Is there a complete gap above band 4 of a body-centred orthorhombic lattice with space group Imma?

An atom in the infinite continuum has H = −∇² + V with

V = 3 cos x cos z − 4 sin y sin z.

The coordinates are the phases bᵢ·r of the conventional cell's reciprocal basis, so ∇² = ∂x² + 1.5∂y² + 2∂z², with energies in units of ħ²b₁²/2m. Reciprocal vectors G = (h, j, l) have integer entries with h + j + l even, and |G|² = h² + 1.5j² + 2l². Bound Δ = min E₅(k) − max E₄(k), over the whole Brillouin zone of the primitive cell.

Bounds are rounded outwards (lower ones down, upper ones up), and squared distances are rounded up. Percentages and bounds on Δ come from the printed numbers, unless marked “before rounding” or “by slope”.

Term by term V ≥ −(3×1 + 4×1) = −7, and subdividing the cell proves V ≥ v = −5.01. Treated as separate oscillators (uncertified), the wells give Δ ≈ 1.2.

well at (in units of π) | per primitive cell | V | curvatures κ | quanta √(2κ) | lowest level
(0, 1/2, 0.70) | 2 | −5.00 | 1.80, 4.80, 10.0 | 1.90, 3.10, 4.47 | −0.27

Symmetry and time reversal leave 1/8 of the zone, a polyhedron with corners Γ = (0, 0, 0), (1, 0, 0), (1, 1/6, 0), (0, 5/6, 0), (1, 0, 1/4), (1/2, 1/2, 1/2), (0, 0, 3/4), (1, 1/6, 1/4), (0, 5/6, 1/4) and (0, 1/6, 3/4), where |k|² ≤ 7/6. Plane waves up to a cutoff give upper bounds. On the rest H(k) ≥ d(G) = (|G| − |k|max)² − 5.01. If every d exceeds 2.2, subtracting Σ V|G⟩⟨G|V/(d − 2.2) over them (Schur) gives a lower matrix, whose levels below 2.2 are lower bounds at every k. Where a coarse search puts the edges, the two matrices give:

G² up to | waves | least d | E₄ at (0, 5/12, 0) | E₅ at (1/2, 1/12, 1/2)
8 | 27 | (√9 − 1.08)² − 5.01 ≈ −1.3 | ≤ 1.671, no lower bound | ≤ 1.250, no lower bound
14.5 | 67 | (√15.5 − 1.08)² − 5.01 ≈ 3.2 | [0.337, 1.486] | [0.858, 1.018]
24 | 151 | (√25 − 1.08)² − 5.01 ≈ 10.4 | [1.4123, 1.4153] | [0.9732, 0.9755]
36 | 287 | (√38 − 1.08)² − 5.01 ≈ 20.8 | [1.414067, 1.414103] | [0.974291, 0.974370]

With 287 waves, the symmetry points and corners (not all listed) show that Δ ≤ 0.987 − 1.197 = −0.21:

k | levels for V = 0 | lower bands, roughly | E₄ | E₅
Γ | 0, 5/2 (×4) | −1.49, −0.12, 0.37 | [1.044, 1.045] | [1.803, 1.804]
(1/2, 1/2, 0) | 5/8 (×2), 21/8 (×6) | −1.02, −1.02, 0.83 | [0.827, 0.828] | [1.536, 1.537]
(1/2, 0, 1/2) | 3/4 (×2), 9/4 (×4) | −1.22, −0.71, 0.82 | [0.830, 0.831] | [0.986, 0.987]
(0, 1/2, 1/2) | 7/8 (×2), 15/8 (×4) | −1.20, −0.63, 0.10 | [1.197, 1.198] | [1.445, 1.447]
(1, 0, 0) | 1 (×2), 3/2 (×2), 2 (×2) | −0.90, −0.84, −0.17 | [0.569, 0.570] | [2.087, 2.088]

In between, use that H(k) − |k|² is affine in k. Cut the domain into nine cells and freeze the four lowest states of each centre. Their top Ritz value is at least E₄ and convex in k, so the corners prove E₄ ≤ 2.883:

corners (worst 6 cells) | top Ritz value there
Γ, (1, 1/6, 0), (0, 5/6, 0), (0, 5/6, 1/4) | 2.230, 2.883, 1.705, 1.728
Γ, (1, 0, 1/4), (0, 0, 3/4), (0, 1/6, 3/4) | 1.547, 2.797, 0.988, 1.084
Γ, (1, 1/6, 0), (1/2, 1/2, 1/2), (0, 5/6, 1/4) | 2.026, 2.761, 0.982, 2.470
Γ, (1, 0, 1/4), (1/2, 1/2, 1/2), (0, 1/6, 3/4) | 1.750, 2.758, 1.281, 1.753
Γ, (1/2, 1/2, 1/2), (0, 5/6, 1/4), (0, 1/6, 3/4) | 2.010, 1.514, 2.392, 1.215
Γ, (1, 0, 1/4), (1/2, 1/2, 1/2), (1, 1/6, 1/4) | 2.184, 0.806, 1.919, 0.812

For E₅, cut the domain afresh, and in each cell add to the lower matrix a large multiple of the projector on the centre's four lowest states. That has rank four, so the least eigenvalue μ is still at most E₅. For any point c, μ − |k − c|² is concave in k, so its least value at the corners bounds the whole cell. With rounded entries this gives E₅ ≥ −0.336:

corners (worst 6 cells) | μ there | c | squared distance to c | least difference
Γ, (1, 0, 1/4), (0, 0, 3/4), (0, 1/6, 3/4) | 1.476, −0.336, 1.799, 1.774 | (1, 0, 1/4) | 1.125, 0, 1.500, 1.542 | −0.336
Γ, (1, 0, 1/4), (1/2, 1/2, 1/2), (0, 1/6, 3/4) | 1.238, −0.098, 1.176, 1.356 | (0.97, 0, 0.26) | 1.077, 0.002, 0.712, 1.463 | −0.107
Γ, (1, 1/6, 0), (1/2, 1/2, 1/2), (1, 1/6, 1/4) | 0.174, 1.942, 0.706, 1.947 | (0.13, 0.13, 0.13) | 0.077, 0.793, 0.617, 0.788 | 0.089
Γ, (1, 0, 1/4), (1/2, 1/2, 1/2), (1, 1/6, 1/4) | 0.174, 1.901, 0.714, 1.949 | (0.13, 0.13, 0.13) | 0.077, 0.812, 0.617, 0.788 | 0.097
Γ, (1, 1/6, 0), (1/2, 1/2, 1/2), (0, 5/6, 1/4) | 0.733, 0.499, 1.395, 0.604 | (0.52, 0.47, 0.12) | 0.631, 0.398, 0.291, 0.503 | 0.101
Γ, (1, 0, 0), (1, 1/6, 0), (1, 1/6, 1/4) | 0.160, 2.051, 2.045, 1.914 | Γ | 0, 1.000, 1.042, 1.167 | 0.160

Conversely, E₄ ≥ 1.526 at about (0.006, 0.357, 0) and E₅ ≤ 0.931 at about (0.352, 0, 0), both found by the bisection below, so Δ ≤ −0.595. The slack is the distance to that, as a share of its size. Now bisect the worst cell repeatedly, each half keeping its parent's bound if that is better. Here the corner values and distances aren't rounded. For comparison, the last column uses only that √(E + 5.01) has slope at most 1 in k, with at least as many cells.

cells | max E₄ ≤ | min E₅ ≥ | Δ ≥ | slack | time | Δ ≥, by slope
9 + 9 | 2.883 | −0.336 | −3.219 | 441% | 0.6 s | −8.174
40 + 40 | 1.927 | 0.576 | −1.351 | 127% | 3.9 s | −5.385
200 + 200 | 1.554 | 0.873 | −0.681 | 14% | 21 s | −2.646
800 + 800 | 1.528 | 0.912 | −0.616 | 3.5% | 84 s | −1.544

So −0.616 ≤ Δ ≤ −0.595, and the bands overlap. Before rounding, the cutoff's uncertainty in the two levels behind the upper bound makes up under 1% of this interval. Discarding the cells whose bounds rule them out puts the maximum within 0.17 of (0.006, 0.357, 0), up to symmetry. The symmetry points and corners alone overestimate Δ by at least 0.986 − 1.198 + 0.595 = 0.383.

The same proof at other depths gives:

V scaled by | max E₄ | min E₅ | Δ
0.5 | [2.445, 2.455] | [1.742, 1.765] | [−0.713, −0.680]
1 | [1.526, 1.528] | [0.912, 0.931] | [−0.616, −0.595]
1.5 | [0.387, 0.462] | [−0.284, −0.218] | [−0.746, −0.605]
2 | [−0.869, −0.756] | [−1.481, −1.409] | [−0.725, −0.540]